A local average in the hard-core lattice gas on the bilayer square lattice

The infinite bilayer square lattice has sites A and B in each cell (x,y). The bonds are A–A(1,0), A–A(0,1), A–B, B–B(1,0), B–B(0,1) and their translates, where a bare letter means cell 0. Each site holds n = 0 or 1 particles. The Boltzmann weight has a factor (1 − nᵢnⱼ) for each bond. Bound ⟨nᵢ⟩ on site A, averaged over the lattice's symmetries, in any periodic Gibbs state.

Bounds are rounded outwards (lower ones down, upper ones up), and the gaps between them come from the printed numbers.

Averaging over lattice symmetries keeps a state Gibbs. In a Gibbs state any finite set of free sites has Boltzmann probabilities given its boundary (the Dobrushin–Lanford–Ruelle equations), but the boundary's distribution is unknown. So any quantity's average lies between its least and greatest conditional mean, and terms that average to zero by symmetry may be added to it first. The tables give these conditional means, with one boundary state for each distinct row of means, and in each ⟨X⟩ is the wanted average. Boundary states that break an exclusion, or leave the free sites no allowed state, cannot occur and are left out.

Let site 0 = A be free, with the boundary 1 = A(1,0), 2 = A(−1,0), 3 = A(0,1), 4 = A(0,−1), 5 = B. Take X = n₀ and Y = (n₁ + n₂ + n₃ + n₄ + n₅)/5. By symmetry ⟨X⟩ = ⟨Y⟩.
boundary | odds 0:1 | X | Y | X − (5/7)(X − Y) | X − (1/3)(X − Y)
00000 | 1:1 | 1/2 | 0 | 1/7 | 1/3
00001 | 1:0 | 0 | 1/5 | 1/7 | 0.067
00011 | 1:0 | 0 | 2/5 | 0.286 | 0.133
00111 | 1:0 | 0 | 3/5 | 0.429 | 0.200
01111 | 1:0 | 0 | 4/5 | 0.571 | 0.267
11111 | 1:0 | 0 | 1 | 0.714 | 1/3
X − (5/7)(X − Y) is least at 00000 and 00001, so ⟨X⟩ ≥ 1/7. X − (1/3)(X − Y) is greatest at 00000 and 11111, so ⟨X⟩ ≤ 1/3.

Let sites 0 = A and 1 = A(0,1) be free, with the boundary 2 = A(1,0), 3 = A(−1,0), 4 = A(0,−1), 5 = B, 6 = A(1,1), 7 = A(−1,1), 8 = A(0,2), 9 = B(0,1). Take X = (n₀ + n₁)/2, Y = (n₂ + n₃ + n₄ + n₅ + n₆ + n₇ + n₈ + n₉)/8, V = (n₀n₉ + n₁n₅)/2 and W = (n₂n₅ + n₃n₅ + n₆n₉ + n₇n₉)/4. By symmetry ⟨X⟩ = ⟨Y⟩ and ⟨V⟩ = ⟨W⟩.
boundary | odds 00:01:10 | X | Y | V | W | X − (4/7)(X − Y) − (1/7)(V − W) | X − (2/11)(X − Y) + (1/11)(V − W)
00000000 | 1:1:1 | 1/3 | 0 | 0 | 0 | 1/7 | 3/11
00000001 | 1:0:1 | 1/4 | 1/8 | 1/4 | 0 | 1/7 | 0.250
00000010 | 1:0:1 | 1/4 | 1/8 | 0 | 0 | 0.179 | 0.227
00000011 | 1:0:1 | 1/4 | 1/4 | 1/4 | 0 | 0.214 | 3/11
00000101 | 1:0:1 | 1/4 | 1/4 | 1/4 | 1/4 | 0.250 | 0.250
00000110 | 1:0:1 | 1/4 | 1/4 | 0 | 0 | 0.250 | 0.250
00000111 | 1:0:1 | 1/4 | 3/8 | 1/4 | 1/4 | 0.321 | 3/11
00001101 | 1:0:1 | 1/4 | 3/8 | 1/4 | 1/2 | 0.357 | 0.250
00001110 | 1:0:1 | 1/4 | 3/8 | 0 | 0 | 0.321 | 3/11
00001111 | 1:0:1 | 1/4 | 1/2 | 1/4 | 1/2 | 0.429 | 3/11
00010010 | 1:0:0 | 0 | 1/4 | 0 | 0 | 1/7 | 0.045
00010110 | 1:0:0 | 0 | 3/8 | 0 | 0 | 0.214 | 0.068
00011110 | 1:0:0 | 0 | 1/2 | 0 | 0 | 0.286 | 0.091
00100101 | 1:0:0 | 0 | 3/8 | 0 | 1/4 | 0.250 | 0.045
00100111 | 1:0:0 | 0 | 1/2 | 0 | 1/4 | 0.321 | 0.068
00101101 | 1:0:0 | 0 | 1/2 | 0 | 1/2 | 0.357 | 0.045
00101111 | 1:0:0 | 0 | 5/8 | 0 | 1/2 | 0.429 | 0.068
00111110 | 1:0:0 | 0 | 5/8 | 0 | 0 | 0.357 | 0.114
01101011 | 1:0:0 | 0 | 5/8 | 0 | 1/4 | 0.393 | 0.091
X − (4/7)(X − Y) − (1/7)(V − W) is least at 00000000, 00000001 and 00010010, so ⟨X⟩ ≥ 1/7. X − (2/11)(X − Y) + (1/11)(V − W) is greatest at 00000000, 00000011 and three other rows, so ⟨X⟩ ≤ 3/11.

Using every such identity gives a linear program for the boundary states' probabilities. Each row below adds one set of free sites, which replaces any that it contains. Gaps are relative to |⟨nᵢ⟩|, which is 0.214 at the Monte Carlo estimate.
region added | unknowns | ⟨nᵢ⟩ ≥ | ⟨nᵢ⟩ ≤ | gap | time
each single site | 12 | 0.142 | 0.334 | 90% | <0.01 s
A, B | 13 | 0.142 | 0.286 | 67% | 0.01 s
A, A(0,1) | 51 | 0.142 | 0.254 | 52% | 0.03 s
A, A(1,0), A(0,1) | 211 | 0.176 | 0.254 | 36% | 0.1 s
A, B, A(0,1) | 378 | 0.186 | 0.254 | 32% | 0.3 s
A, B, A(1,0), A(0,1) | 420 | 0.189 | 0.254 | 30% | 0.3 s
A, A(0,1), B(0,1), A(1,1), A(0,2) | 1,232 | 0.193 | 0.254 | 29% | 5 s
A(1,−1), A, A(1,0), B(1,0), A(2,0), A(1,1) | 618 | 0.193 | 0.254 | 29% | 0.7 s

In row 6, the range is [0.000, 0.501] from one region and its own symmetries alone, [0.157, 0.259] with identities between single sites and [0.175, 0.254] with those between pairs. The largest shifts, in total variation, that each neighbour alone can cause in a site's distribution sum to as much as 5×1/2 = 2.50, so Dobrushin's criterion does not apply. With an added weight w^(nᵢ) for each site, row 6 gives [0.178, 0.229] at w = 4/5, [0.183, 0.239] at w = 7/8, [0.196, 0.270] at w = 8/7 and [0.200, 0.281] at w = 5/4.